Moment hierarchy for the spin-1/2 XY model in a field on a planar tiling (3⁶; 3².5²; 5³; 5⁴), J = (0.6, −1, 0.8, 0.8), h = 1.5

Spins 1/2 with Pauli matrices X, Y, Z sit on an infinite planar tiling with the polygons (3⁶; 3².5²; 5³; 5⁴) around its vertices. Its 2D cell has twelve sites (A, B1 to B3, C1 to C6, D1, D2), and C3(−1,1) is C3 shifted by (−1,1) cells. Each cell's 24 bonds form four symmetry classes:
class 1, J₁ = 0.6: B1–C1, B1–C3(−1,1), B2–C5, B2–C6(0,1), B3–C2(−1,0), B3–C4 (making three-site paths)
class 2, J₂ = −1: B1–D1, B1–D2, B2–D1(1,0), B2–D2, B3–D1, B3–D2(0,−1) (making a connected net)
class 3, J₃ = 0.8: C1–C4, C1–C5, C2–C3, C2–C5, C3–C6, C4–C6 (making hexagons)
class 4, J₄ = 0.8: A–C1, A–C2, A–C3, A–C4, A–C5, A–C6 (making six-arm stars)
H = Σ J (XᵢXⱼ + YᵢYⱼ) − h Σ Zᵢ counts each bond once, with h = 1.5. Bound the ground-state energy per site, e.

Bounds and proved ranges are rounded outwards (lower ends down, upper ends up), and a tiny safety margin can shift even round values. Gaps and percentages come from the printed numbers.

Let t₁, t₂, t₃, t₄ be the means of ⟨XX + YY⟩ over each class and m(A), m(B), m(C), m(D) those of ⟨Z⟩ over each letter's sites. Then e = 0.3 t₁ − 0.5 t₂ + 0.4 t₃ + 0.4 t₄ − 0.125 m(A) − 0.375 m(B) − 0.75 m(C) − 0.25 m(D). Averaged over spin rotations about z, a bond has ⟨XX⟩ = ⟨YY⟩ = t/2. Squares give a first bound. Products are symmetrized, so that anticommuting strings cancel, and a string outside H is bounded by ±1.
Call A site 0 and C1, C2, C3, C4, C5, C6 sites 1 to 6, with T₁ = X₀X₁+X₀X₂+X₀X₃+X₀X₄+X₀X₅+X₀X₆+Y₀Y₁+Y₀Y₂+Y₀Y₃+Y₀Y₄+Y₀Y₅+Y₀Y₆ and T₂ = Z₀. For V = −1.28 − 0.11 T₁ + T₂,
  0 ≤ V² = 1.6384 + 0.2816 T₁ − 2.56 T₂ + 0.0121 T₁² − 0.22 T₁T₂ + T₂².
On average T₁ = 6t₄, T₂ = m(A), T₁² ≤ 60 + 12t₃, T₁T₂ = 0 and T₂² = 1, so 0.1452 t₃ + 1.6896 t₄ − 2.56 m(A) ≥ −3.3644.
Call B1 site 0 and C1, C3(−1,1), D1, D2 sites 1 to 4, with T₁ = X₀X₁+X₀X₂+Y₀Y₁+Y₀Y₂, T₂ = X₀X₃+X₀X₄+Y₀Y₃+Y₀Y₄ and T₃ = Z₀. For V = −2.13 − 0.28 T₁ + 0.32 T₂ + T₃,
  0 ≤ V² = 4.5369 + 1.1928 T₁ − 1.3632 T₂ − 4.26 T₃ + 0.0784 T₁² − 0.1792 T₁T₂ − 0.56 T₁T₃ + 0.1024 T₂² + 0.64 T₂T₃ + T₃².
On average T₁ = 2t₁, T₂ = 2t₂, T₃ = m(B), T₁² ≤ 12, T₁T₂ ≥ −8, T₁T₃ = 0, T₂² ≤ 12, T₂T₃ = 0 and T₃² = 1, so 2.3856 t₁ − 2.7264 t₂ − 4.26 m(B) ≥ −9.1401.
Call C1 site 0 and B1, C4, C5, A sites 1 to 4, with T₁ = X₀X₁+Y₀Y₁, T₂ = X₀X₂+X₀X₃+Y₀Y₂+Y₀Y₃, T₃ = X₀X₄+Y₀Y₄ and T₄ = Z₀. For V = −1.56 − 0.12 T₁ − 0.26 T₂ − 0.31 T₃ + T₄,
  0 ≤ V² = 2.4336 + 0.3744 T₁ + 0.8112 T₂ + 0.9672 T₃ − 3.12 T₄ + 0.0144 T₁² + 0.0624 T₁T₂ + 0.0744 T₁T₃ − 0.24 T₁T₄ + 0.0676 T₂² + 0.1612 T₂T₃ − 0.52 T₂T₄ + 0.0961 T₃² − 0.62 T₃T₄ + T₄².
On average T₁ = t₁, T₂ = 2t₃, T₃ = t₄, T₄ = m(C), T₁² ≤ 4, T₁T₂ ≤ 4, T₁T₃ ≤ 2, T₁T₄ = 0, T₂² ≤ 12, T₂T₃ = 2t₄, T₂T₄ = 0, T₃² ≤ 4, T₃T₄ = 0 and T₄² = 1, so 0.3744 t₁ + 1.6224 t₃ + 1.2896 t₄ − 3.12 m(C) ≥ −5.0852.
Call D1 site 0 and B1, B3, B2(−1,0) sites 1 to 3, with T₁ = X₀X₁+X₀X₂+X₀X₃+Y₀Y₁+Y₀Y₂+Y₀Y₃ and T₂ = Z₀. For V = −1.99 + 0.35 T₁ + T₂,
  0 ≤ V² = 3.9601 − 1.393 T₁ − 3.98 T₂ + 0.1225 T₁² + 0.7 T₁T₂ + T₂².
On average T₁ = 3t₂, T₂ = m(D), T₁² ≤ 24, T₁T₂ = 0 and T₂² = 1, so −4.179 t₂ − 3.98 m(D) ≥ −7.9001.
Multiplying by 0.04883, 0.08803, 0.2404 and 0.06222 and adding gives e ≥ −2.68292 + R, with the remainder R = −0.00002 t₁ + 0.00003 t₂ + 0.00289 t₃ + 0.00748 t₄ + 0.000005 m(A) + 0.000008 m(B) + 0.00005 m(C) − 0.00237 m(D) (rounded away from zero). Since t₁ ≤ 2, t₂ ≥ −2, t₃ ≥ −2, t₄ ≥ −2, m(A) ≥ −1, m(B) ≥ −1, m(C) ≥ −1 and m(D) ≤ 1, R ≥ −0.02328. So e ≥ −2.7062.

Any state bounds e from above. These repeat a unit along the given cell vectors, perhaps with commuting or disjoint gates on top, so that interval arithmetic can evaluate them on the infinite lattice.
optimized unit | repeated by | e ≤
24 unentangled spins | (1,0) (1,−2) | −1.6276
twelve spins with 24 commuting gates exp(−iθSᶻSᶻ), one a bond, in local axes | (1,0) (0,1) | −1.6664
two 12-site clusters | (1,0) (1,−2) | −1.6608
two 12-site clusters joined by four 3-site and two 2-site gates | (1,0) (1,−2) | −1.6783

The matrix ⟨P†Q⟩ over any list of operators is positive semidefinite in every state. A ground state averaged over symmetries keeps its energy, so entries can be equated under translations and 12 point operations, and many vanish or coincide by spin symmetries and time reversal. Optimizing over the remaining entries, or moments, is a semidefinite program, whose dual certificate is verified in interval arithmetic. Lists are centred on A, B1, C1 and D1, with 1 included, and reach is the sum of an operator's sites' distances from the centre, in bonds. For example, with A, C1, C2, C3 as sites 0 to 3, the matrix's real part includes
P \ Q | X₀ | X₁ | X₂ | iZ₀Y₂ | iZ₀Y₃
X₀ | 1 | (1/2)t₄ | (1/2)t₄ | (1/2)t₄ | (1/2)t₄
X₁ | (1/2)t₄ | 1 | ⟨X₁X₂⟩ | 0 | 0
X₂ | (1/2)t₄ | ⟨X₁X₂⟩ | 1 | −⟨Z₀Z₂⟩ | 0
iZ₀Y₂ | (1/2)t₄ | 0 | −⟨Z₀Z₂⟩ | 1 | (1/2)t₃
iZ₀Y₃ | (1/2)t₄ | 0 | 0 | (1/2)t₃ | 1

rung | operators added (how many at each centre) | moments | e ≥ | relative gap to −1.6783 | seconds
1 | X, Y, Z to reach 1 (21+15+15+12); H's own bond strings to reach 1 (12+8+8+6) | 42 | −2.0908 | 25% | <0.1
2 | X, Y, Z to reach 2 (39+45+39+39); H's own bond strings to reach 4 (36+44+40+30) | 277 | −1.9530 | 16% | 0.2
3 | other Pauli strings on bonds to reach 2 (84+28+42+21) | 443 | −1.7935 | 6.9% | 0.5
4 | products of spins two steps apart to reach 2 (135+144+108+108) | 1201 | −1.7411 | 3.7% | 2
5 | other Pauli strings on bonds to reach 3 (126+98+112+84); products of spins two steps apart to reach 3 (243+216+198+162); three-spin products to reach 2 (405+162+162+81) | 3940 | −1.7269 | 2.9% | 35
Three-spin products live on connected triples.

Starting from rung 4's −1.7411, each group of operators is either dropped or extended by one shell, and the extensions' gains were used to choose rung 5:
operators | e ≥ if dropped | next reach (how many) | moments | e ≥ if extended
X, Y, Z | −1.7507 | 3 (75+87+75+84) | 1714 | −1.7377
H's own bond strings | −1.7712 | 5 (72+80+64+66) | 1690 | −1.7382
other Pauli strings on bonds | −1.7595 | 3 (126+98+112+84) | 1933 | −1.7359
products of spins two steps apart | −1.7935 | 3 (243+216+198+162) | 1907 | −1.7348
three-spin products | absent | 2 (405+162+162+81) | 1605 | −1.7339
Dropping products of spins two steps apart costs most, 0.0524 or 83% of that rung's gap. Of the extensions that were run, that of three-spin products gains most, 0.0072 or 11% of that rung's gap.

Rung 5 raises the −2.7062 worked out above to −1.7269, with a separate certificate that isn't printed. So −1.7269 ≤ e ≤ −1.6783, which is 0.0507 to 0.0993 below the unentangled state's −1.6276. Diagonalizing 12 sites with periods (1,0) (0,1) gives an uncertified −1.7246. Minimizing and maximizing a mean under rung 4 and e ≤ −1.6783 bounds it too.
symmetry-averaged mean | rung 5, uncertified | best trial state | proved range
t₁ | −0.468 | −0.390 | −1.007 to −0.049
t₂ | 0.964 | 0.901 | 0.467 to 1.211
t₃ | −0.267 | 0.069 | not run
t₄ | −0.287 | −0.360 | not run
m(A) | 0.618 | 0.509 | not run
m(B) | 0.436 | 0.458 | not run
m(C) | 0.737 | 0.880 | not run
m(D) | 0.361 | 0.395 | −0.169 to 0.783
XX on A–B1 (2 steps) | 0.303 | not run | −0.260 to 0.546
XX on A–D1 (3 steps) | 0.328 | not run | −0.347 to 0.680
XX on A–C2(−1,0) (3 steps) | −0.155 | not run | −0.701 to 0.589
XX on A–B1(1,0) (4 steps) | 0.346 | not run | not run
XX on A–C1(1,0) (4 steps) | −0.097 | not run | not run

At other values of h, rung 4 and a state with commuting gates, its repeating unit and angles chosen afresh for each row, give these bounds, beside some of the rung's uncertified means:
h | e ≥ | e ≤ | relative gap | m(A) | m(B) | m(C) | m(D) | XX on A–B1
0 | −1.3887 | −1.2029 | 15% | 0.00 | 0.00 | 0.00 | 0.00 | 0.31
0.5 | −1.4154 | −1.2514 | 13% | 0.06 | 0.12 | 0.15 | 0.09 | 0.34
1 | −1.5242 | −1.4015 | 8.8% | 0.43 | 0.26 | 0.37 | 0.21 | 0.33
2 | −2.0830 | −2.0486 | 1.7% | 0.88 | 0.62 | 0.96 | 0.52 | 0.19
2.5 | −2.5103 | −2.5010 | 0.37% | 0.95 | 0.77 | 0.99 | 0.69 | 0.10
3.5 | −3.5001 | −3.4999 | 0.0057% | 1.00 | 1.00 | 1.00 | 1.00 | 0.00